Covering a molecule with small reduced density matrices: 6 electrons in 6 orbitals of the molecule C₂H₇BO (SMILES BCCO) with its C2–C3 bond stretched to 3.05 Å

The molecule C₂H₇BO (SMILES BCCO, with its heavy atoms numbered from the left), with its C2–C3 bond stretched from 1.53 to 3.05 Å. Bond lengths in Å: B–C2 1.57; B–H5 1.17. We keep 6 electrons in 6 localized RHF/6-31G orbitals, and freeze the other 26. Filled in the mean field: 1 = σ(B–C2), 2 = σ(B–H5), 3 = σ(C2–C3). Empty: 4 = σ*(C2–C3), 5 = σ*(B–C2), 6 = σ*(B–H5).

H = Σ h_pq E_pq + ½ Σ (pq|rs)(E_pq E_rs − δ_qr E_ps), where E_pq = a_p†a_q + b_p†b_q, and a and b annihilate up and down electrons. Our bounds are for this finite model, defined by these rounded integrals, with h_pq = h_qp, (pq|rs) = (qp|rs) = (rs|pq) and all others zero. Repulsion integrals under 12 were replaced by their mean field. All energies are in millihartree.
h11 = −2605, h22 = −2250, h33 = −1675, h44 = −1578, h55 = −1687, h66 = −1441, h12 = −76, h13 = −31, h14 = −31, h15 = 33, h16 = −49, h23 = −32, h24 = 27, h25 = −93, h26 = −104, h34 = −331, h35 = 54, h36 = −21, h45 = 44, h46 = −34, h56 = −73
(11|11) = 662, (11|22) = 334, (11|33) = 309, (11|44) = 336, (11|55) = 576, (11|66) = 358, (22|22) = 630, (22|33) = 188, (22|44) = 189, (22|55) = 360, (22|66) = 591, (33|33) = 395, (33|44) = 400, (33|55) = 287, (33|66) = 193, (44|44) = 431, (44|55) = 314, (44|66) = 196, (55|55) = 548, (55|66) = 381, (66|66) = 597
(13|13) = 20, (14|14) = 21, (15|15) = 129, (16|16) = 14, (25|25) = 20, (26|26) = 141, (34|34) = 164, (45|45) = 15, (56|56) = 23
(11|15) = −57, (11|23) = 14, (11|25) = 32, (11|26) = 66, (11|34) = 136, (11|35) = −20, (11|46) = −19, (11|56) = 12, (22|15) = 67, (22|16) = 25, (22|23) = −12, (22|24) = −27, (22|26) = −54, (22|34) = 39, (22|35) = −13, (22|36) = 19, (22|56) = 18, (33|13) = 18, (33|14) = 16, (33|15) = −55, (33|25) = 14, (33|26) = 13, (33|36) = −17, (44|13) = 15, (44|14) = 14, (44|15) = −74, (44|24) = 13, (44|25) = 16, (44|26) = 16, (44|36) = −19, (55|13) = −12, (55|15) = −31, (55|25) = 22, (55|26) = 69, (55|34) = 124, (55|35) = −17, (55|46) = −20, (66|15) = 71, (66|16) = 18, (66|24) = −24, (66|26) = −55, (66|34) = 45, (66|35) = −16, (66|36) = 21
(12|56) = 12, (13|14) = 20, (13|15) = −13, (13|45) = −13, (14|45) = −15, (15|26) = 21, (15|34) = −47, (16|56) = 16, (25|56) = 16, (26|34) = 12, (34|46) = −18

We want to raise a lower bound on the energy E of the lowest singlet by treating small clusters of orbitals exactly. Which clusters should they be, and how much does it matter that they agree where they overlap? The variational 2-RDM (two-electron reduced density matrix) lower bound, or bootstrap, is a semidefinite program. Its unknowns are the one- and two-body moments (expectation values), and it minimizes ⟨H⟩ under conditions that the true state meets. The moments that it finds, the minimizer, need not be those of any state. They can be taken real, and averaged over spin rotations. We start with the sum rules ⟨N⟩ = 6, ⟨E_pq N⟩ = 6⟨E_pq⟩ and ⟨S²⟩ = 0, and with ⟨O†O⟩ ≥ 0 for every O that removes two electrons (the P condition), adds two (Q) or moves one (G). At each step we try several further conditions, and keep the cheapest that gains at least nine tenths as much as the best.

For orbital 1, say, α1 = a1†a1, β1 = b1†b1, α1′ = 1 − α1, n1 = E11, m1 = 2 − n1, S1 is its spin, and z1 and s1 project on zero and single occupation. A configuration lists the number of electrons in each orbital. The upper bound comes from a truncated configuration-interaction (CI) trial state, here multireference CISD (up to two electrons moved from 222000 or 220200), at −8182.290. Its main configurations, with their weights rounded down, are 222000 84.3%, 220200 13.9%, 202002 0.58%, 022020 0.43%, 121110 0.16%, 220101 0.13%. We build several such states with the help of full CI, which is affordable here, and pick one with a small error. Full CI also guides the search, by showing how much is left to gain. Numbers are computed in floating point unless they are called proved. Proved bounds are rounded outwards. Unproved energies and gains can be off by 1 in their last digit, as we round them so that they add up. Working uses the printed numbers, an expectation value given without working uses the unrounded moments, and a 0 may be a small number rounded.

Step 1. P, Q and G give −8185.133, which leaves a gap of 2.843. We show a few of the moments, rounded, in units of 10⁻⁵. We mostly pick ones that differ a lot from the trial state's, or that a test below depends on.
moment | meaning | trial state | minimizer
z3 | σ(C2–C3) empty | 14371 | 14533
m1m2 | holes in σ(B–C2) times holes in σ(B–H5) | 43 | 968
m2n5 | holes in σ(B–H5) times electrons in σ*(B–C2) | 77 | 1041
m2n6 | holes in σ(B–H5) times electrons in σ*(B–H5) | 2781 | 3064
m3n6 | holes in σ(C2–C3) times electrons in σ*(B–H5) | 682 | 1634
S3·S5 | spin correlation of σ(C2–C3) and σ*(B–C2) | 29 | 90
E41E53 | electrons from σ(B–C2) to σ*(C2–C3) and from σ(C2–C3) to σ*(B–C2) | −1870 | 1274
Against the trial state, the minimizer changes the terms of H that move no electrons by +4.66. Among the others, it saves most on moving two electrons from σ(B–C2) and σ(C2–C3) to σ*(C2–C3) and σ*(B–C2) (−1.70), then a pair from σ(B–C2) to σ*(B–C2) (−1.52), then a pair from σ(B–H5) to σ*(B–H5) (−0.72).
With K = n4 + n5 + n6 electrons excited, ⟨K(K − 1)⟩/⟨K⟩ would be 1 for double excitations alone. It is 1.05 in the trial state and 1.21 in the minimizer, whose excitations come in larger bunches.

Erdahl's T1 condition is ⟨O†O + OO†⟩ ≥ 0 for any sum O of products of three annihilators. The three-body terms cancel. T2 is like T1, but for products of a creator followed by two annihilators. The negative eigenvalues of the whole T1 matrix, over spin orbitals, add up to −8113 in those units, with most weight on products of the orbitals 145 (14%), 236 (10%), 134 (8%) and 345 (8%). Those of T2 add up to −41947, led by 3†15 (4%), 4†34 (3%), 5†34 (3%) and 3†34 (3%).

To find the numbered tests, we scan thousands of simple inequalities at the minimizer, and pick a few that it breaks, favouring short ones with a large estimated gain.

(1) The spin of σ*(B–C2) can couple to σ(C2–C3) only while that holds one electron, and S3·S5 is −¾ in a singlet and ¼ in a triplet. So S3·S5 ≤ ¼ s3.
⟨¼ s3 − S3·S5⟩ = ¼(170) − 90 = −47.5, which is impossible. The trial state gives 23.

(2) X = α2′ + α3′ − α6 takes integer values, so X(X − 1) ≥ 0.
⟨½X(X − 1)⟩ = ⟨α6 + α2′α3′ − α2′α6 − α3′α6⟩ = 856 + 289 − 773 − 423 = −51, which is impossible. The trial state gives 4.9.

We can ask that a few orbitals have a positive reduced density matrix, with only the electron numbers and spins that the other orbitals can complete. Its higher moments are new unknowns, shared with any other condition on those orbitals.
A condition's cost is its number of Lagrange multipliers: one for an equation or inequality, and r(r + 1)/2 for each spin block with r rows, which makes 2034 for P, Q and G. Its least eigenvalue is that of its matrix at the current minimizer, in the moments' units, with a row for each distinct product of operators. Its gain is the rise in the bound when we add it and solve again. A density matrix has a row for each allowed state. Higher moments are chosen to make the least eigenvalue as large as possible, even where kept conditions share them.
We rank the small sets of orbitals by an estimate of their gain, and try the leading ones and a few others. Once we have kept two sets of four orbitals, we rank only sets of three, and try a set of four only if a test points to it or it was a runner-up in the last step.
condition | cost | least eigenvalue | gain
density matrix of {3,5} | 15 | −25 | 0.017
density matrix of {1,4,5} | 105 | −6.4 | 0.266
density matrix of {1,5,6} | 105 | −11 | 0.205
density matrix of {2,3,6} | 105 | −4.7 | 0.035
density matrix of {2,4,5} | 105 | −11 | 0.039
density matrix of {3,4,5} | 105 | −15 | 0.198
density matrix of {1,2,5,6} | 860 | −7.7 | 0.735
density matrix of {1,3,4,5} | 860 | −10 | 1.203
We keep the density matrix of {1,3,4,5}, and the gap falls to 1.640.

T2′ extends T2 by letting each of its two squares add its own single annihilators, on any of the same orbitals, to O. Braces limit O to some orbitals. Doublet or quartet limits O to that spin. An independent density matrix keeps its higher moments to itself, which matters only if it has two or more orbitals in common with another. Three-positivity is ⟨O†O⟩ ≥ 0 for every O with terms of degree one and three, with the three-body moments as new unknowns.
How much of that density matrix was needed? Each of these follows from it, and is tried in its place.
condition | cost | least eigenvalue | gain | part of its gain
T1 on {1,3,4,5} | 220 | −250 | 0.814 | 68%
quartet T2 on {1,3,4,5} | 300 | −227 | 0.917 | 76%
density matrices of {1,3,4}, {1,3,5}, {1,4,5} and {3,4,5} | 420 | −15 | 0.456 | 38%
independent density matrices of {1,3,4}, {1,3,5}, {1,4,5} and {3,4,5} | 420 | – | 0.407 | 34%
T2′ on {1,3,4,5} | 2928 | −463 | 1.104 | 92%
T1 on {1,3,4,5} plus T2′ on {1,3,4,5} | 3148 | – | 1.104 | 92%
three-positivity on {1,3,4,5} | 5732 | −341 | 1.168 | 97%

Step 2. The unit is now 10⁻⁴.
moment | meaning | trial state | minimizer
m1m2 | holes in σ(B–C2) times holes in σ(B–H5) | 4 | 95
m2n4 | holes in σ(B–H5) times electrons in σ*(C2–C3) | 45 | 155
E21² | a pair from σ(B–C2) to σ(B–H5) | 21 | 60
E62² | a pair from σ(B–H5) to σ*(B–H5) | −1635 | −1695
E51E43 | electrons from σ(B–C2) to σ*(B–C2) and from σ(C2–C3) to σ*(C2–C3) | 743 | 835

(3) This tests the amplitude for moving a pair from σ(B–C2) to σ(B–H5) with the T2 operators u = b1†a2a6, v = b1†a1a6 and w = b2†a1a6, writing (u,v) for ⟨u†v + vu†⟩.
(u,u) = ⟨β1′α2α6 + β1α2′α6′⟩ = ⟨α2′ − β1′α2′ + β1′α6 − α2′α6⟩ = 82 − 26 + 25 − 78 = 3
(v,v) = ⟨α1β1′α6 + α1′β1α6′⟩ = ⟨α1′ − α1′β1′ − α1′α6 + β1′α6⟩ = 73 − 61 − 22 + 25 = 15
(w,w) = ⟨α1β2′α6 + α1′β2α6′⟩ = ⟨α1′ − α1′β2′ − α1′α6 + β2′α6⟩ = 73 − 26 − 22 + 77 = 102
(u,v) = ⟨−a2†a1 + a2†a1β1′ + a2†a1α6⟩ = −10 + 2 + 3 = −5
(u,w) = ⟨−a2†b2†b1a1⟩ = −30
(v,w) = ⟨b2†b1α1′ − b2†b1α6⟩ = 2 − 3 = −1
For O = 5u + v + w, (O,O) = 25(3) + 15 + 102 + 10(−5) + 10(−30) + 2(−1) = −160, which is impossible. The trial state gives 80.

condition | cost | least eigenvalue | gain if independent | gain
density matrix of {1,2,5} | 105 | −1.1 | 0.177 | 0.256
density matrix of {1,2,6} | 105 | −1.8 | – | 0.267
density matrix of {2,4,6} | 105 | −0.75 | – | 0.095
density matrix of {4,5,6} | 105 | −0.34 | 0.009 | 0.013
density matrix of {1,2,4,5} | 860 | −0.51 | 0.524 | 0.578
density matrix of {1,2,5,6} | 860 | −0.87 | 0.647 | 0.656
We keep the density matrix of {1,2,5,6}, and the gap falls to 0.984.

Step 3.
moment | meaning | trial state | minimizer
m2m3 | holes in σ(B–H5) times holes in σ(C2–C3) | 43 | 137
m2n4 | holes in σ(B–H5) times electrons in σ*(C2–C3) | 45 | 142
n4n6 | electrons in σ*(C2–C3) times electrons in σ*(B–H5) | 54 | 150
E62² | a pair from σ(B–H5) to σ*(B–H5) | −1635 | −1685
E42n4 | an electron from σ(B–H5) to σ*(C2–C3), times electrons in σ*(C2–C3) | 1 | −23

The negative eigenvalues of T1 add up to −280, led by 236 (14%), 346 (11%), 246 (9%) and 145 (9%). Those of T2 add up to −1251, led by 4†34 (7%), 3†34 (6%), 4†26 (5%) and 6†34 (4%).

(4) This tests the amplitude for moving an electron from σ(B–H5) to σ*(C2–C3) with the T2 operators u = b4†a2a6 and v = b4†a4a6.
(u,u) = ⟨α2β4′α6 + α2′β4α6′⟩ = ⟨α6 + α2′β4 − α2′α6 − β4α6⟩ = 84 + 36 − 76 − 42 = 2
(v,v) = ⟨α4β4′α6 + α4′β4α6′⟩ = ⟨β4 − α4β4 + α4α6 − β4α6⟩ = 1446 − 1424 + 33 − 42 = 13
(u,v) = ⟨−a4†a2β4 + a4†a2α6⟩ = −(−11) + 2 = 13
For O = 2u − v, (O,O) = 4(2) + 13 − 4(13) = −31, which is impossible. The trial state gives 20.6.

condition | cost | least eigenvalue | gain if independent | gain
density matrix of {2,3,4} | 105 | −1.2 | 0.038 | 0.078
density matrix of {2,4,5} | 105 | −0.18 | 0.002 | 0.006
density matrix of {2,4,6} | 105 | −0.77 | 0.096 | 0.124
density matrix of {3,4,6} | 105 | −2.0 | 0.104 | 0.115
density matrix of {1,2,4,5} | 860 | −0.20 | 0.063 | 0.118
The last addition has raised the gain of the density matrix of {2,4,6} from 0.095 to 0.124. We keep the density matrix of {2,4,6}, and the gap falls to 0.860.

Step 4.
moment | meaning | trial state | minimizer
m2m3 | holes in σ(B–H5) times holes in σ(C2–C3) | 43 | 70
m2n4 | holes in σ(B–H5) times electrons in σ*(C2–C3) | 45 | 74
n4n6 | electrons in σ*(C2–C3) times electrons in σ*(B–H5) | 54 | 81
E62² | a pair from σ(B–H5) to σ*(B–H5) | −1635 | −1679
E51E43 | electrons from σ(B–C2) to σ*(B–C2) and from σ(C2–C3) to σ*(C2–C3) | 743 | 797
Against the trial state, the minimizer changes the terms of H that move no electrons by +2.08. Among the others, it saves most on moving a pair from σ(B–H5) to σ*(B–H5) (−0.62), then two electrons from σ(B–C2) and σ(C2–C3) to σ*(C2–C3) and σ*(B–C2) (−0.50), then a pair from σ(B–C2) to σ*(B–C2) (−0.48).

condition | cost | least eigenvalue | gain if independent | gain
density matrix of {1,4,6} | 105 | −0.11 | 0.000 | 0.001
density matrix of {2,3,4} | 105 | −0.19 | 0.001 | 0.043
density matrix of {2,3,5} | 105 | −0.27 | 0.003 | 0.004
density matrix of {2,3,6} | 105 | −0.27 | 0.019 | 0.020
density matrix of {3,4,6} | 105 | −1.2 | 0.055 | 0.087
We keep the density matrix of {3,4,6}, and the gap falls to 0.773.

Step 5.
moment | meaning | trial state | minimizer
m1 | holes in σ(B–C2) | 129 | 139
m2 | holes in σ(B–H5) | 146 | 157
m1n4 | holes in σ(B–C2) times electrons in σ*(C2–C3) | 59 | 78
E51² | a pair from σ(B–C2) to σ*(B–C2) | −1428 | −1464
E62² | a pair from σ(B–H5) to σ*(B–H5) | −1635 | −1672

The negative eigenvalues of T1 add up to −168, led by 236 (11%), 346 (10%), 246 (8%) and 134 (7%). Those of T2 add up to −635, led by 4†34 (5%), 3†34 (5%), 4†26 (5%) and 3†26 (4%).

condition | cost | least eigenvalue | gain if independent | gain
density matrix of {2,3,4} | 105 | −0.15 | 0.003 | 0.058
density matrix of {2,3,5} | 105 | −0.30 | 0.003 | 0.004
density matrix of {2,3,6} | 105 | −0.21 | 0.013 | 0.019
The last addition has raised the gain of the density matrix of {2,3,4} from 0.043 to 0.058. We keep the density matrix of {2,3,4}, and the gap falls to 0.715.

These five additions cost 2035. Leaving out each addition in turn would lose 1.322, 0.698, 0.078, 0.102 and 0.058. For comparison, P, Q and G would leave 1.600 with the density matrices of all triples at a cost of 2100, or 0.773 with all of T1 at a cost of 2695, or 0.270 with all of T2′ at a cost of 30201.

For the conditions that we kept, the Lagrange multipliers write H as a constant plus terms with nonnegative expectation values (a sum-of-squares certificate, too long to print). Rounding them and the trial state, checking in exact arithmetic and rounding the result outwards proves −8183.006 ≤ E ≤ −8182.290.
Evaluating the certificate in the trial state shows where the remaining gap is, rounded so as to add up: 0.032 in P, 0.063 in Q, 0.290 in G, 0.103 in the density matrix of {1,3,4,5}, 0.133 in the density matrix of {1,2,5,6}, 0.045 in the density matrix of {2,4,6}, 0.031 in the density matrix of {3,4,6} and 0.018 in the density matrix of {2,3,4}. Full CI gives −8182.518, so 0.228 of the gap is the trial state's own error.